Four protons and four neutrons in the 0g9/2 shell with a delta force: bounds on the lowest I = 16, T = 0 level

Four protons and four neutrons occupy one j = 9/2 orbit, a finite basis of 20 states, as in the simplest model of ⁸⁸Ru on a ⁸⁰Zr core. In MeV,
H = −2 n₀ − 2.06 n₁ − 0.48 n₂ − 0.9 n₃ − 0.25 n₄ − 0.73 n₅ − 0.15 n₆ − 0.8 n₇ − 0.08 n₈ − 1.45 n₉,
where n_J counts the pairs of angular momentum J = 0, …, 9 (isospin 1 for even J, 0 for odd). The pair energies are those of an attractive contact force whose spin-triplet strength is 2 times its singlet strength, scaled and rounded. Bound E, the lowest of the 20 levels with total spin I = 16 and isospin T = 0.

Bounds are rounded outwards (lower ones down, upper ones up), and the certificate's collected terms down. Gaps and percentages come from the printed numbers.

⟨H⟩ depends only on the mean n_J ≥ 0, so minimizing it under any conditions that every state obeys bounds E from below. There are 8·7/2 = 28 pairs, so E ≥ 28·(−2.06) = −57.68. Written as a sum over pairs, T² fixes Y = n₀ + n₂ + n₄ + n₆ + n₈ at T(T + 1)/2 + 3·8·6/8 = 18. Likewise I² fixes X = 2 n₁ + 6 n₂ + 12 n₃ + 20 n₄ + 30 n₅ + 42 n₆ + 56 n₇ + 72 n₈ + 90 n₉ at I(I + 1) + 8·6·j(j + 1) = 272 + 1188 = 1460. These sum rules give −35.57, at n₀ = 92/9, n₈ = 70/9 and n₉ = 10.

The square of the rank-k multipole operator (k = 2, …, 9) can't be negative. Recoupled into pairs, it is G_k = 8 + 2 Σ R_k(J) n_J ≥ 0, with R_k(J) = −10(−1)^J{9/2 9/2 J; 9/2 9/2 k} (a 6j symbol). The isovector one (k ≥ 1) is G′_k = 24 + 2 (Σ_(J even) − 3 Σ_(J odd)) R_k(J) n_J ≥ 0. The SO(5) quasi-spin Casimir gives n₀ = [(8 − v)(18 − v)/4 + t(t + 1)]/10 at seniority v and reduced isospin t. State counting allows (v, t) = (4, 0), (6, 1) and (8, 0), with n₀ = 7/5, 4/5 and 0, so n₀ ≤ 7/5.

Of these 18 inequalities the minimum violates eight. Each step imposes the violated one that raises the bound most. Only the closest runners-up are named, and bounds come from the unrounded minima.
1. Imposing n₀ ≤ 7/5 gives E ≥ −23.04, at n₀ = 7/5, n₁ = 397/55, n₈ = 83/5 and n₉ = 153/55. In its place, G₅ (which was −15) would give −27.07, G₇ (which was −13) would give −29.40 and G₃ (which was −14) would give −29.75.
2. G₃ = 8 − (6006 n₀ + 4550 n₁ + 2093 n₂ − 555 n₃ − 2429 n₄ − 2709 n₅ − 1120 n₆ + 1568 n₇ + 2940 n₈ − 1764 n₉)/3003 is −20.4 there. Imposing G₃ ≥ 0 gives E ≥ −22.26, at n₀ = 7/5, n₂ ≈ 8.71, n₆ ≈ 2.01, n₈ ≈ 5.88 and n₉ = 10. In its place, G′₂ (which was −26) would give −22.56, G′₉ (which was −14) would give −22.72 and G′₄ (which was −16) would give −22.74.
3. G′₁ = 24 − (198 n₀ − 570 n₁ + 174 n₂ − 450 n₃ + 118 n₄ − 234 n₅ + 30 n₆ + 78 n₇ − 90 n₈ + 486 n₉)/99 is −38.5 there. Imposing G′₁ ≥ 0 gives E ≥ −21.85, at n₀ = 7/5, n₁ = 119/44, n₂ ≈ 2.61, n₆ ≈ 7.49, n₈ ≈ 6.50 and n₉ = 321/44. In its place, G₉ (which was −4.3) would give −22.10.
4. G′₂ = 24 + (66 n₀ − 174 n₁ + 43 n₂ − 69 n₃ + n₄ + 57 n₅ − 32 n₆ + 96 n₇ − 12 n₈ − 108 n₉)/33 is −17.6 there. Imposing G′₂ ≥ 0 gives E ≥ −20.16, at n₀ = 7/5, n₁ ≈ 1.53, n₂ ≈ 2.92, n₄ ≈ 3.93, n₅ ≈ 1.72, n₈ ≈ 9.75 and n₉ ≈ 6.75.
Now all 18 hold. For a certificate, subtract the conditions with rounded multipliers, collect terms, and give all 28 pairs the lowest coefficient:
H ≥ H − 1.3295 (7/5 − n₀) − 0.17008 G₃ − 0.063371 G′₁ − 0.13178 G′₂ − 1.0203 (Y − 18) − 0.0075547 (X − 1460)
≥ 21.4896 − 1.4875 n₀ − 1.4875 n₁ − 1.4875 n₂ − 1.0346 n₃ − 1.4875 n₄ − 1.4875 n₅ − 1.4041 n₆ − 1.4677 n₇ − 1.4875 n₈ − 1.4875 n₉
≥ 21.4896 − 28·1.4875 ≥ −20.17. The unrounded certificate, which isn't printed, proves the stronger −20.16.
Leaving out one group at a time, the linear program falls to −22.10 without the G′_k, to −21.75 without the odd-rank G_k and to −21.21 without seniority, and can spare the even-rank G_k.

Trial states in this sector bound E from above. One of greatest G₂, with n_J ≈ 0.72, 0.60, 2.37, 0.99, 3.04, 1.13, 3.58, 1.89, 8.28, 5.39, gives E ≤ −16.82. The best I = 16, T = 0 vector in 143 determinants (30 ms), with n_J ≈ 1.17, 0.65, 1.88, 0.70, 2.47, 1.21, 4.59, 2.27, 7.89, 5.17, gives E ≤ −17.33. The best vector's excess of 2.84 MeV over −20.17 comes from the certificate's terms (multiplier times value in the unrounded state), led by 0.13178·8.42 for G′₂ (39%), 0.17008·2.44 for G₃ (15%), 0.0834·4.59 for n₆ (13%), 0.4529·0.701 for n₃ (11%) and 1.3295·0.234 for (7/5 − n₀) (11%).

For O of the form a†a†a† (T1) or a†a†a (T2), the three-body terms of O†O + OO† ≥ 0 cancel, which leaves 49 matrix conditions on the n_J, of size ≤ 10. Step 4 violates 22, above all T2 at rank 5/2 and isospin 1/2. That one implies −8 n₀ + 3 n₁ + 26 n₂ + 5 n₃ + 17 n₄ − 8 n₅ + 24 n₆ + 122 n₇ − 25 n₈ − 24 n₉ ≥ 0, where step 4 has −283, and this cut alone gives −20.08. With all 49, a minimum (uncertified) has n_J ≈ 1.40, 1.04, 1.67, 0.46, 2.80, 1.03, 3.99, 2.06, 8.14, 5.41.
conditions | E ≥ | gap | time
sum rules | −35.57 | 751% | <1 ms
linear program | −20.16 | 116% | 3 ms
+ T1 | −19.81 | 102% | 30 ms
+ T2 | −18.36 | 42% | 60 ms
Gaps to the upper bound are shares of the 2.43 MeV of binding below −14.90, the mean energy of all T = 0 states. So −18.36 ≤ E ≤ −17.33 MeV, with the lower bound from the T2 row, whose own certificate isn't printed.

Nearby spins have these numbers of levels, two lower bounds and upper bound.
I | levels | linear program | + T1, T2 | E ≤
12 | 48 | −21.83 | −19.91 | −17.63
13 | 33 | −20.84 | −19.12 | −17.25
14 | 32 | −20.63 | −18.90 | −17.33
15 | 21 | −19.61 | −17.89 | −16.76
16 | 20 | −20.16 | −18.36 | −17.33
17 | 11 | −19.11 | −17.40 | −16.11
18 | 11 | −18.84 | −17.13 | −16.49
19 | 5 | −18.55 | −16.83 | −15.15
A further trial vector, of unrestricted spin, puts the lowest T = 0 level at or below −21.65. Run on all 24 possible spins, listed or not, the linear program leaves I = 0, 2, 3, 4, 5, 6, 7, 8, 9, 10 or 12 for it, the least bound among the rest being −21.41 at I = 1. Adding T1 and T2 proves that I = 0, the least bound among the rest being −21.59 at I = 2.